Band bottom of a rhombohedral array of quantum dots with space group R3̄m

A particle in the infinite continuum has H = −∇²/(4π²) + V. The cell is spanned by two unit vectors 120° apart and a perpendicular one of length 2, with extra translations (2/3, 1/3, 1/3) and (1/3, 2/3, 2/3). With centres in fractional coordinates, V = −0.4 in balls of radius 0.17 centred at (0, 0, 0.35) and (0, 0, 0.65); and V = 0 elsewhere. Bound its least energy E₀.

Bounds are rounded outwards (lower ones down, upper ones up), and each term in a sum's upper bound is rounded up. Percentage widths come from the printed numbers.

The balls fill f = 6×(4π/3)×0.17³/(2×√3/2) ≈ 0.0712896 of the cell. So ⟨V⟩ ≈ −0.0285158, its variance is σ² ≈ 0.010593, and −0.4 ≤ E₀ ≤ −0.02851. Wave vectors are listed in the reciprocal basis, so exp(2πi G·r) is periodic for integers G = (h, j, l) with j + l − h divisible by 3, and |G|² = (4/3)[h² + hj + j² + 0.1875l²]. The ground state is periodic, and every wave but the constant has kinetic energy t = |G|² ≥ 19/12. Temple's bound is ⟨V⟩ − σ²/(19/12 − 0.4 − ⟨V⟩) ≥ −0.03726. Capping all those t at 19/12 lowers H to 19/12 + V minus 19/12 times the projector on the constant. So E is a lower bound if 19/12 + V − E is positive, with harmonic mean at least 19/12. At E = −0.037 that mean is 1/(0.0712896/(19/12 − 0.363) + 0.9287104/(19/12 + 0.037)) ≈ 1.583335.

The Fourier coefficients are V(G) = V f F S, where F = 3(sin x − x cos x)/x³ at x = 2π|G| × radius, and S is the mean of exp(−2πi G·r) over the centres. Let w sum |V(G)|² over a set of equivalent G, so that by Parseval the w total σ². Off the constant, H ≥ t − 0.4, so by the Schur complement any E below 71/60 with Σ w/(t − 0.4 − E) ≤ ⟨V⟩ − E is a lower bound. Try E = −0.03161, with F and w calculated from unrounded values:

G | count | t | x | F | S | w | w/(t − 0.36839) ≤
(1, 0, 1) | 6 | 19/12 | 1.34 | 0.831 | −0.588 | 0.001163 | 0.000958
(0, 0, 3) | 2 | 2.25 | 1.60 | 0.766 | 0.951 | 0.0008625 | 0.000459
(0, 1, 2) | 6 | 7/3 | 1.63 | 0.758 | −0.309 | 0.000268 | 0.000137
(1, 1, 0) | 6 | 4 | 2.14 | 0.612 | 1 | 0.001828 | 0.000504
(1, 0, 4) | 6 | 16/3 | 2.47 | 0.510 | −0.809 | 0.0008300 | 0.000168
(0, 2, 1) | 6 | 67/12 | 2.52 | 0.492 | −0.588 | 0.000408 | 0.000079
(1, 1, 3) | 12 | 6.25 | 2.67 | 0.446 | 0.951 | 0.001759 | 0.000300
(2, 0, 2) | 6 | 19/3 | 2.69 | 0.441 | −0.309 | 9.06×10⁻⁵ | 0.000016

The remaining 0.003384, or 32% of σ², has t ≥ 91/12 and adds at most 0.000470. The total, 0.003091, is under ⟨V⟩ − E ≥ 0.003094, so E₀ ≥ −0.03161, which beats −0.037.

In real space, cut out a ball of radius 0.29 around each dot, with a free (Neumann) wall, which can only lower the energy. These don't overlap, and H ≥ 0 between them. At E = −0.08397 the radial solution sin(qr)/r has q ≈ 3.5322, no node, and u′/u ≈ −0.7246 at r = 0.17. The outer solution, with decay rate 1.8207 and no slope at the wall, has the lower value −0.7248 there. Joined, they make a positive u with Hu ≥ Eu, so E₀ ≥ −0.08397, which is no better than −0.03161.

Now keep all waves below t = Λ, and write [g] for a function's matrix in them. Schur's bound subtracts ([V²] − [V]²)/(Λ − 0.4 − E) from [V]. Capping the kinetic energy at Λ replaces [V] by [1/(Λ + V − E)]⁻¹ − Λ + E, since a positive g is at least [1/g]⁻¹. Either way, E is a lower bound if t plus that matrix has no eigenvalue below E.

waves | Λ | Ritz (upper) | Schur | capped | width/(⟨V⟩ − E₀) | time
1 | 19/12 | −0.0285 | −0.0372 | −0.0370 | 336% | 7 ms
15 | 4 | −0.0297 | −0.0323 | −0.0323 | 103% | 4 ms
51 | 91/12 | −0.03089 | −0.03144 | −0.03142 | 21% | 8 ms
155 | 16 | −0.03100 | −0.03118 | −0.03118 | 7.1% | 33 ms
391 | 30.25 | −0.031023 | −0.031099 | −0.031099 | 3.0% | 0.2 s
999 | 667/12 | −0.031043 | −0.031072 | −0.031072 | 1.1% | 2.2 s

So −0.031072 ≤ E₀ ≤ −0.031043. The table's percentages take ⟨V⟩ − E₀ as 0.0025272. From 155 waves on, the width falls about as Λ^−1.5. The Ritz state has kinetic energy 0.0027, and 8.4% of its weight in the balls, which fill 7.1%.

Second-order perturbation theory has Σw/t ≈ 0.000735 + 0.000383 + 0.000115 + 0.000457 + 0.000156 + 0.000073 + 0.000281 + 0.000014, plus at most 0.000447. Its energy, in [−0.03118, −0.03072], isn't placed on either side of E₀ by these bounds.

At other strengths:

V scaled by | ⟨V⟩ | capped, one wave | E₀ from 391 waves
−1 | 0.02852 | 0.02303 | [0.026298, 0.026359]
0.25 | −0.00713 | −0.00758 | [−0.007282, −0.007276]
1 | −0.02852 | −0.03700 | [−0.031099, −0.031023]
4 | −0.11406 | −0.43339 | [−0.1677, −0.1658]